Young-diagram inequalities for an SU(3) strip with three sites, one triangle and five squares per cell

For each n ∈ ℤ, the sites aₙ, bₙ and cₙ have three states (colours), P swaps two sites, and

H = Σₙ [P(aₙ, bₙ) + P(bₙ, cₙ) + 2 [P(aₙ, cₙ) + P(aₙ, aₙ₊₁) + P(cₙ, cₙ₊₁) + P(cₙ, aₙ₊₂)]].

Bound the ground-state energy per cell, e, in exact rationals.

Bounds and percentage ranges are rounded outwards (lower ends down, upper ends up), but values after ≈ are rounded to the nearest. The gap and percentages come from the printed bounds.

Averaged over n, let x = ⟨P(aₙ, bₙ) + P(bₙ, cₙ)⟩/2, y = ⟨P(aₙ, cₙ)⟩, z = ⟨P(aₙ, aₙ₊₁) + P(cₙ, cₙ₊₁)⟩/2 and u = ⟨P(cₙ, aₙ₊₂)⟩, so that e = 2x + 2y + 4z + 2u. A block here is two groups of sites, with one coupling inside each and one between them. The sum P(A) of all swaps in a group equals Σ(column − row) over the boxes of its Young diagram, which has at most three rows and is written by row lengths. The swaps across are P(A; B) = P(A ∪ B) − P(A) − P(B), and α⊗β → γ gives the diagrams of A, B and A ∪ B. A block's lowest level, averaged over its images under the lattice's symmetries, is a linear inequality on the means, and a linear program combines these.

Single bonds give x ≥ −1, y ≥ −1, z ≥ −1 and u ≥ −1, so e ≥ −2 − 2 − 4 − 2 = −10. Such blocks of three gain nothing in x, y, z and u alone.

Blocks of up to four sites:
- 2P(a₁, c₁; b₁) − P(a₁, c₁) is least for [11]⊗[1] → [111], at 2(−3 + 1) − (−1) = −3, tied with [2]⊗[1] → [21], so 4x − y ≥ −3.
- P(a₁, b₁, a₃; c₁) is least for [21]⊗[1] → [211], at −2 − 0 = −2, so x + y + u ≥ −2 (the last optimum had −3).
- P(a₁, c₂; c₁, a₂) is least for [11]⊗[2] → [211], at −2 + 1 − 1 = −2, tied with [2]⊗[11] → [211] and [2]⊗[2] → [22], so y + z ≥ −1 (was −2).
- P(c₁, a₄; c₂, a₃) is least for [11]⊗[2] → [211], at −2 + 1 − 1 = −2, tied with [2]⊗[11] → [211] and [2]⊗[2] → [22], so z + u ≥ −1 (was −2).
Then e = (4/9)(4x − y) + (2/9)(x + y + u) + (20/9)(y + z) + (16/9)(z + u) ≥ −4/3 − 4/9 − 20/9 − 16/9 = −52/9 ≈ −5.7778. An optimal point is x = −8/9, y = −5/9, z = −4/9, u = −5/9.

Blocks of five sites:
- P(a₁, b₂, c₂, a₃; a₂) is least for [22]⊗[1] → [221], at −2 − 0 = −2, tied with [31]⊗[1] → [311], so x + y + 2z ≥ −2 (was −7/3).
- P(a₁, b₁, c₂, a₃; c₁) is least for [22]⊗[1] → [221], at −2 − 0 = −2, tied with [31]⊗[1] → [311], so x + y + z + u ≥ −2 (was −22/9).
Then e = (x + y + 2z) + (x + y + z + u) + (z + u) ≥ −2 − 2 − 1 = −5. An optimal point is x = −1/2, y = −1/2, z = −1/2, u = −1/2.

Blocks of six sites:
- P(c₁, a₂, b₂, c₃, a₄; c₂) is least for [32]⊗[1] → [321], at 0 − 2 = −2, tied with [41]⊗[1] → [411], so x + y + 2z + u ≥ −2 (was −5/2).
Then e = 2(x + y + 2z + u) ≥ −4. An optimal point is x = 0, y = 0, z = −1, u = 0.

All two-group blocks of up to six among nine consecutive sites (ordered a₁, b₁, c₁, a₂, …), with 16 unknowns, stay at −4.

From above, take products of antisymmetrized blocks. A swap is −1 inside one, and between blocks its mean is the chance of equal colours. Periods of 1, 2, 3 and 4 cells were searched.
- Single sites, repeated every two cells: give colour 1 to a₁, c₂, colour 2 to b₁, a₂ and colour 3 to c₁, b₂. Then x = 0, y = 0, z = 0 and u = 0, so e ≤ 0.
- Pairs, repeated every two cells: antisymmetrize a₁b₁ in colours {1, 2} and b₂c₂ in colours {1, 2}; give colour 3 to c₁, a₂. Then x = (−2×1 + 2×0)/4 = −1/2, y = 0, z = 0 and u = 0, so e ≤ −1.
- Up to three sites, repeated every cell: antisymmetrize a₁b₁c₁ in a singlet. Then x = −1, y = −1, z = 1/3 and u = 1/3, so e ≤ −2.

Numerically, weighted clusters of 9 sites certify e ≥ −3.920 (1 s for the best cluster tried), and a matrix-product state of bond dimension 32 certifies e ≤ −3.472 (9 s). The gap between the rational bounds −4 and −2 is 2.00, about 29% of the best upper bound's depth below the infinite-temperature energy of 10/3. By the numerical bounds, the rational lower bound's own error is 4 to 27% of that gap.

The matrix-product state has x = −0.834, y = −0.530, z = −0.151 and u = −0.070 (uncertified).

With coupling J on the y, z and u bonds, e = 2x + Jy + 2Jz + Ju. The inequalities above give:

J | optimal x, y, z, u | e ≥
0 to 2 | −1, −1, 0, 0 | −2 − J
2 to 4 | 0, 0, −1, 0 | −2J